4 spin-polarized fermions with Coulomb, linear and harmonic forces in 3D

In the 3D continuum (ħ = 1), 4 spin-polarized fermions have H = Σ pᵢ²/2 + Σ (−1/rᵢⱼ + rᵢⱼ + rᵢⱼ²), with 6 pairs. Bound the lowest energy E at zero total momentum.

Final and intermediate bounds are rounded outwards (lower ones down, upper ones up), with their coefficients rounded in the safe direction. Gaps come from the printed numbers.

1. Hall and Post's identity. At zero total momentum Σ pᵢ² = Σ (pᵢ − pⱼ)²/4, so H is 1/2 of a sum over pairs of h = −∇² − 2/r + 2r + 2r². All 6 pairs are odd in r.

2. A Coulomb envelope. Positive powers of r are convex in 1/r, so they lie above their tangents, and −∇² − g/r ≥ −g²/(2ℓ + 2)² at angular momentum ℓ.
Touching at r = 1, h ≥ −∇² + 10 − 8/r ≥ 10 − 8²/16 = 6 for odd pairs.
So E ≥ 3·6 = 18.

3. Local energies. If φu > 0 and Q = r(h − ε)(φu)/φ ≥ 0, then h ≥ ε at that angular momentum, by Barta's inequality. The polynomial u is the series solution of Q = 0, cut off and rounded down.
Odd pairs are lowest at ℓ = 1.
ε = 7.29, φ = r·exp(−1.3r − 0.56r²): Q = −ru″ − (4 − 2.6r − 2.24r²)u′ + (3.2 − 3.38r − 0.912r² + 0.7456r³)u.
Then u = 1 + 0.8r gives Q ≥ 1.26r − 1.83r² + 0.016r³ + 0.596r⁴ ≥ r(r − 1.01)²(1.219 + 0.596r), term by term.
ε = 7.39, φ = r·exp(−1.7r − 0.56r²): Q = −ru″ − (4 − 3.4r − 2.24r²)u′ + (4.8 − 4.68r − 1.808r² + 0.7456r³)u.
Then u = 1 + 1.2r + 0.516r² gives Q ≥ 1.249r² − 1.528r³ − 0.03821r⁴ + 0.3847r⁵ ≥ r²(r − 1.19)²(0.8773 + 0.3847r), term by term.
ε = 7.43, φ = r·exp(−2r − 0.56r²): Q = −ru″ − (4 − 4r − 2.24r²)u′ + (6 − 5.83r − 2.48r² + 0.7456r³)u.
Then u = 1 + 1.5r + 0.917r² + 0.276r³ gives Q ≥ 0.005r² + 0.7556r³ − 0.9102r⁴ − 0.0007648r⁵ + 0.2057r⁶ ≥ r³(r − 1.22)²(0.5011 + 0.2057r), term by term.
ε = 7.446, φ = r·exp(−2.3r − 0.56r²): Q = −ru″ − (4 − 4.6r − 2.24r²)u′ + (7.2 − 7.136r − 3.152r² + 0.7456r³)u.
Then u = 1 + 1.8r + 1.410r² + 0.6199r³ + 0.1551r⁴ gives Q ≥ 0.004r + 0.001r² + 0.00214r³ + 0.61044r⁴ − 0.61973r⁵ − 0.026678r⁶ + 0.11564r⁷ ≥ r⁴(r − 1.42)²(0.3017 + 0.11564r), term by term.
The first polynomial gives E ≥ 3·7.29 = 21.87, and the last E ≥ 3·7.446 ≥ 22.33.

4. A trial state. Fill the unit oscillator's orbitals, labelled by Cartesian quanta: (0,0,0) (1,0,0) (0,1,0) (0,0,1) for all spins parallel. The pair distribution follows from the form factors ⟨a|e^(ik·r)|b⟩, quoted without e^(−x/2), where x = k²/2. Each mode contributes the Laguerre polynomial Lₙ(y) on the diagonal, and the squared modulus (m!/n!)y^(n−m)[Lₘ^(n−m)(y)]² between m < n quanta, with y half the square of that component of k. The squared form factors between different orbitals average to x/3 for (0,0,0)(1,0,0), (0,0,0)(0,1,0), (0,0,0)(0,0,1); x²/15 for (1,0,0)(0,1,0), (1,0,0)(0,0,1), (0,1,0)(0,0,1).
Averaged over directions, the square of the diagonal form factors' sum is 16 − 8x + x².
Exchange removes the sum of all squared moduli, 4 + x².
Halving the rest, Σ⟨e^(ik·rᵢⱼ)⟩ = (6 − 4x)e^(−x). By Fourier transformation, xʲe^(−x) adds to ⟨rˢ⟩ the Gaussian's value times (−s/2)(1 − s/2)…(j − 1 − s/2).
In Σ⟨1/rᵢⱼ⟩ the powers of x count as 1, 1/2 times √(2/π), which gives (6 − 2)·√(2/π) ≥ 3.1915.
In Σ⟨rᵢⱼ⟩ the powers of x count as 1, −1/2 times 2√(2/π), which gives (6 + 2)·2√(2/π) ≤ 12.767.
In Σ⟨rᵢⱼ²⟩ the powers of x count as 1, −1 times 3, which gives (6 + 4)·3 = 30.
No particle can lose a quantum, so the centre of mass is in its ground state, and the relative motion has the oscillator energy 3 + 9/2 = 15/2, half of it kinetic.

5. The upper bound. Stretching that state by t gives ⟨H⟩ ≤ 15/(4t²) − 3.1915/t + 12.767t + 30t². At t = 0.51, E ≤ 22.48.

Result: 22.33 ≤ E ≤ 22.48. Relative to the trial state's kinetic energy, (15/4)/0.51² ≈ 14.4, the gaps are 31.1% (Coulomb envelope), 4.2% (first polynomial) and 1.0% (last polynomial). The pair's numerical solution, which guided each ε, would give 22.39 (uncertified).

Second case. 4 spin-polarized fermions have H = Σ pᵢ²/2 + Σ (−2/rᵢⱼ + rᵢⱼ + rᵢⱼ²/4), with 6 pairs.

1. Hall and Post's identity. At zero total momentum Σ pᵢ² = Σ (pᵢ − pⱼ)²/4, so H is 1/2 of a sum over pairs of h = −∇² − 4/r + 2r + r²/2. All 6 pairs are odd in r.

2. A Coulomb envelope.
Touching at r = 1.1, h ≥ −∇² + 6.215 − 7.751/r ≥ 6.215 − 7.751²/16 ≥ 2.460 for odd pairs.
So E ≥ 3·2.460 = 7.38.

3. Local energies.
Odd pairs are lowest at ℓ = 1.
ε = 3.13, φ = r·exp(−1.6r − 0.28r²): Q = −ru″ − (4 − 3.2r − 1.12r²)u′ + (2.4 − 2.89r + 0.208r² + 0.1864r³)u.
Then u = 1 + 0.6r gives Q ≥ 0.47r − 0.854r² + 0.311r³ + 0.111r⁴ ≥ r(r − 0.920)²(0.5152 + 0.111r), term by term.
ε = 3.21, φ = r·exp(−1.9r − 0.28r²): Q = −ru″ − (4 − 3.8r − 1.12r²)u′ + (3.6 − 4.02r − 0.128r² + 0.1864r³)u.
Then u = 1 + 0.9r + 0.264r² gives Q ≥ 0.2188r² − 0.3988r³ + 0.1339r⁴ + 0.04920r⁵ ≥ r²(r − 0.971)²(0.2294 + 0.04920r), term by term.
ε = 3.235, φ = r·exp(−2.2r − 0.28r²): Q = −ru″ − (4 − 4.4r − 1.12r²)u′ + (4.8 − 5.275r − 0.464r² + 0.1864r³)u.
Then u = 1 + 1.2r + 0.5765r² + 0.1328r³ gives Q ≥ 0.27032r³ − 0.29813r⁴ + 0.045840r⁵ + 0.024753r⁶ ≥ r³(r − 1.5)²(0.120 + 0.024753r), term by term.
The first polynomial gives E ≥ 3·3.13 = 9.39, and the last E ≥ 3·3.235 ≥ 9.70.

4. A trial state. As in the last case.

5. The upper bound. Stretching that state by t gives ⟨H⟩ ≤ 15/(4t²) − 6.383/t + 12.767t + 15t²/2. At t = 0.57, E ≤ 10.06.

Result: 9.70 ≤ E ≤ 10.06. Relative to the trial state's kinetic energy, (15/4)/0.57² ≈ 11.5, the gaps are 23.3% (Coulomb envelope), 5.8% (first polynomial) and 3.1% (last polynomial). The pair's numerical solution would give 9.75 (uncertified).

Third case. 4 spin-polarized fermions have H = Σ pᵢ²/2 + Σ (1/rᵢⱼ + 2rᵢⱼ + rᵢⱼ²/2), with 6 pairs.

1. Hall and Post's identity. At zero total momentum Σ pᵢ² = Σ (pᵢ − pⱼ)²/4, so H is 1/2 of a sum over pairs of h = −∇² + 2/r + 4r + r². All 6 pairs are odd in r.

2. A Coulomb envelope.
Touching at r = 1.18, h ≥ −∇² + 13.6172 − 6.855664/r ≥ 13.6172 − 6.855664²/16 ≥ 10.6796 for odd pairs.
So E ≥ 3·10.6796 ≥ 32.038.

3. Local energies.
Odd pairs are lowest at ℓ = 1.
ε = 11.7, φ = r·exp(−1.2r − 0.4r²): Q = −ru″ − (4 − 2.4r − 1.6r²)u′ + (6.8 − 9.14r + 2.08r² + 0.36r³)u.
Then u = 1 + 1.7r gives Q ≥ 6.5r − 10.8r² + 3.89r³ + 0.612r⁴ ≥ r(r − 1.11)²(5.248 + 0.612r), term by term.
ε = 11.93, φ = r·exp(−1.7r − 0.4r²): Q = −ru″ − (4 − 3.4r − 1.6r²)u′ + (8.8 − 10.82r + 1.28r² + 0.36r³)u.
Then u = 1 + 2.2r + 1.6r² gives Q ≥ 0.02r + 5.95r² − 9.02r³ + 2.84r⁴ + 0.576r⁵ ≥ r²(r − 1.18)²(4.199 + 0.576r), term by term.
ε = 12.05, φ = r·exp(−2.1r − 0.4r²): Q = −ru″ − (4 − 4.2r − 1.6r²)u′ + (10.4 − 12.46r + 0.64r² + 0.36r³)u.
Then u = 1 + 2.6r + 2.55r² + 1.13r³ gives Q ≥ 0.004r² + 4.401r³ − 6.088r⁴ + 1.641r⁵ + 0.4068r⁶ ≥ r³(r − 1.27)²(2.674 + 0.4068r), term by term.
ε = 12.09, φ = r·exp(−2.4r − 0.4r²): Q = −ru″ − (4 − 4.8r − 1.6r²)u′ + (11.6 − 13.85r + 0.16r² + 0.36r³)u.
Then u = 1 + 2.9r + 3.37r² + 2.00r³ + 0.604r⁴ gives Q ≥ 0.01r + 0.079r² + 0.0215r³ + 2.086r⁴ − 2.967r⁵ + 0.8166r⁶ + 0.2174r⁷ ≥ r⁴(r − 1.23)²(1.351 + 0.2174r), term by term.
The first polynomial gives E ≥ 3·11.7 = 35.1, and the last E ≥ 3·12.09 = 36.27.

4. A trial state. Fill the unit oscillator's orbitals, labelled by Cartesian quanta: (0,0,0) (1,0,0) (0,1,0) (0,0,1) for all spins parallel. The squared form factors between different orbitals average to x/3 for (0,0,0)(1,0,0), (0,0,0)(0,1,0), (0,0,0)(0,0,1); x²/15 for (1,0,0)(0,1,0), (1,0,0)(0,0,1), (0,1,0)(0,0,1).
Averaged over directions, the square of the diagonal form factors' sum is 16 − 8x + x².
Exchange removes the sum of all squared moduli, 4 + x².
Halving the rest, Σ⟨e^(ik·rᵢⱼ)⟩ = (6 − 4x)e^(−x).
In Σ⟨1/rᵢⱼ⟩ the powers of x count as 1, 1/2 times √(2/π), which gives (6 − 2)·√(2/π) ≤ 3.1916.
In Σ⟨rᵢⱼ⟩ the powers of x count as 1, −1/2 times 2√(2/π), which gives (6 + 2)·2√(2/π) ≤ 12.767.
In Σ⟨rᵢⱼ²⟩ the powers of x count as 1, −1 times 3, which gives (6 + 4)·3 = 30.
No particle can lose a quantum, so the centre of mass is in its ground state, and the relative motion has the oscillator energy 3 + 9/2 = 15/2, half of it kinetic.

5. The upper bound. Stretching that state by t gives ⟨H⟩ ≤ 15/(4t²) + 3.1916/t + 25.534t + 15t². At t = 0.6, E ≤ 36.457.

Result: 36.27 ≤ E ≤ 36.457. Relative to the trial state's kinetic energy, (15/4)/0.6² ≈ 10.4, the gaps are 42.5% (Coulomb envelope), 13.0% (first polynomial) and 1.8% (last polynomial). The pair's numerical solution would give 36.450 (uncertified).